The vertical singlet–triplet gap of resorcinol, by partitioning

Resorcinol, C₆H₆O₂, has the SMILES Oc1cccc(O)c1, whose order numbers its heavy atoms. It is held planar, with these (y, z) in Å: O1 (1.11, 2.46), C2 (0.46, 1.26), C3 (−0.94, 1.28), C4 (−1.63, 0.08), C5 (−0.96, −1.15), C6 (0.44, −1.16), O7 (1.17, −2.31), C8 (1.15, 0.05), H on O1 (2.07, 2.31), H on O7 (0.57, −3.07). The other hydrogens lie on the outer bisectors, with C–H = 1.09 Å. Ĥ is the Coulomb Hamiltonian of 10 π electrons (48 more are frozen) in 8 orbitals: π₁² π₂² π₃² π₄² π₅² of Hartree–Fock (RHF) in cc-pVDZ, and the 3 virtual π combinations closest to the STO-3G space. Its rounded integrals define a finite-basis problem, not the continuum one. Energies are in mEh, with totals counted from E(RHF) = −380.453 Eh. The Fock levels are π₁ −600 (33% on O7), π₂ −575 (45% on O1), π₃ −463 (22% on C4), π₄ −332 (44% on C8), π₅ −308, π₆ 239 (36% on C4), π₇ 248 (33% on C6) and π₈ 466. Percentages are uncertified weights of orbitals on atoms and, below, of vectors in excitations i → a of the RHF determinant (only the largest are listed). The active orbitals are then relaxed to minimize the mean energy of the two states below (CASSCF), and keep their names.

Bound G = E(triplet) − E(singlet) between the lowest states of each spin in these orbitals (labels in Cs), from growing sets of perturbatively selected configurations. Bounds are rounded outwards. Widths are taken from the printed bounds; other table entries, intermediate steps and diagnostics use unrounded values.

As an exception, the bounds on G come from the printed bounds on the two energies. The Ritz bound U is rounded up.

Each set starts from the heaviest configuration in its spin's lowest state, as found by an untimed diagonalization. The kept configurations give a Ritz bound U, with residual r. Replacing Ĥ's block among the others by anything smaller gives a lower bound, as a small Schur complement. Two choices are a flat floor q, and a scaled diagonal U + κ(D − U), with D each configuration's mean energy. The best q and κ are found from that whole block, and proved by Cholesky factorizations. For small r, the scaled bound is usually about U − e₂/κ, where e₂ = Σr²/(D − U) is the second-order correction.

The singlet (1176 ¹A′ states) starts from RHF's occupations. Its largest second-order terms are 14.9 (π₄ π₅ → π₆ π₇), 8.68 (π₄² → π₆²) and 8.27 (π₅² → π₇²). With a residual norm of 220.26 and q = 117, the flat bound is 59.67 − √(57.33² + 220.26²) ≈ −168.0.
kept | ms | U | ‖r‖ | q | flat bound | e₂ | κ | scaled bound | state that limits κ
1 | 450 | 2.4 | 220 | 117 | −168.0 | 64.6 | 0.25 | −140.7 | 37% π₅ → π₆
6 | 670 | −28.9 | 184 | 117 | −168.9 | 32.8 | 0.29 | −123.2 | 35% π₅ → π₆
23 | 580 | −52.5 | 127 | 119 | −135.8 | 12.9 | 0.32 | −93.7 | 34% π₅ → π₆
82 | 410 | −64.3 | 65.5 | 208 | −85.1 | 2.77 | 0.44 | −71.5 | 34% π₄ → π₇
221 | 440 | −67.03 | 31.6 | 386 | −69.68 | 0.538 | 0.59 | −68.02 | 5.6% π₂ π₄ → π₇²
530 | 850 | −67.593 | 10.7 | 761 | −67.744 | 0.0509 | 0.64 | −67.678 | 13% π₁ π₂ π₃ → π₆ π₇²
With 221 kept, the scaled bound is 0.37 under the uncertified −67.649, and the flat one 2.0. Plain U − e₂ is no bound: with 1 kept it gives −62.2, above that −67.649.

The triplet (1512 ³A′ states) starts from π₄ → π₆. Left outside is a state that is 84% π₅ → π₇, too low for a useful κ. With a residual norm of 227.32 and q = 99, the flat bound is 143.99 − √(44.99² + 227.32²) ≈ −87.8.
kept | ms | U | ‖r‖ | q | flat bound | e₂ | κ | scaled bound | state that limits κ
1 | 460 | 189.0 | 227 | 99 | −87.8 | – | – | – | 84% π₅ → π₇
7 | 1000 | 148.3 | 211 | 174 | −51.3 | 61.2 | 0.13 | −18.5 | 71% π₄ → π₇
26 | 880 | 110.0 | 155 | 176 | −32.9 | 24.7 | 0.23 | 22.8 | 29% π₃ → π₇
96 | 840 | 86.7 | 92.3 | 215 | 0.8 | 6.63 | 0.28 | 40.5 | 28% π₃ → π₇
273 | 880 | 80.0 | 45.1 | 281 | 34.8 | 1.29 | 0.42 | 76.3 | 21% π₅² → π₆ π₇
682 | 1800 | 78.62 | 14.9 | 719 | 78.21 | 0.113 | 0.64 | 78.42 | 3.8% π₁² π₃ → π₆² π₇
With 273 kept, the scaled bound is 2.2 under the uncertified 78.491, and the flat one 44. Plain U − e₂ is no bound: with 7 kept it gives 87.1, above that 78.491. Ignoring the signs outside the kept 273, as Gershgorin's discs do, would cut κ from 0.42 to −0.79.

Row by row, with the better lower bound, G lies in [−90.2, 329.7], [10.4, 271.5], [75.3, 203.7], [104.8, 158.2], [143.33, 148.02] and [146.013, 146.298]. The last is [3.9732, 3.9810] eV, with a width of 0.20% of the uncertified |G| = 146.1 mEh. In this space the singlet is lower, as row 2 is the first to show.

Varying C6–O7 (moving its two sides rigidly), with new orbitals and about 45% kept:
C6–O7 | singlet | energy | triplet | energy | G
1.20 Å | ¹A′, 89% RHF's occupations | [−39.84, −39.67] | ³A′, 46% π₄ → π₆ | [109.60, 109.94] | [149.27, 149.78]
1.36 Å | ¹A′, 89% RHF's occupations | [−67.678, −67.593] | ³A′, 42% π₄ → π₆ | [78.42, 78.62] | [146.013, 146.298]
1.50 Å | ¹A′, 89% RHF's occupations | [−54.17, −53.94] | ³A′, 40% π₅ → π₇ | [90.70, 91.21] | [144.64, 145.38]
1.60 Å | ¹A′, 88% RHF's occupations | [−35.12, −34.88] | ³A′, 37% π₅ → π₇ | [109.28, 109.82] | [144.16, 144.94]

So G falls at each step up to 1.50 Å.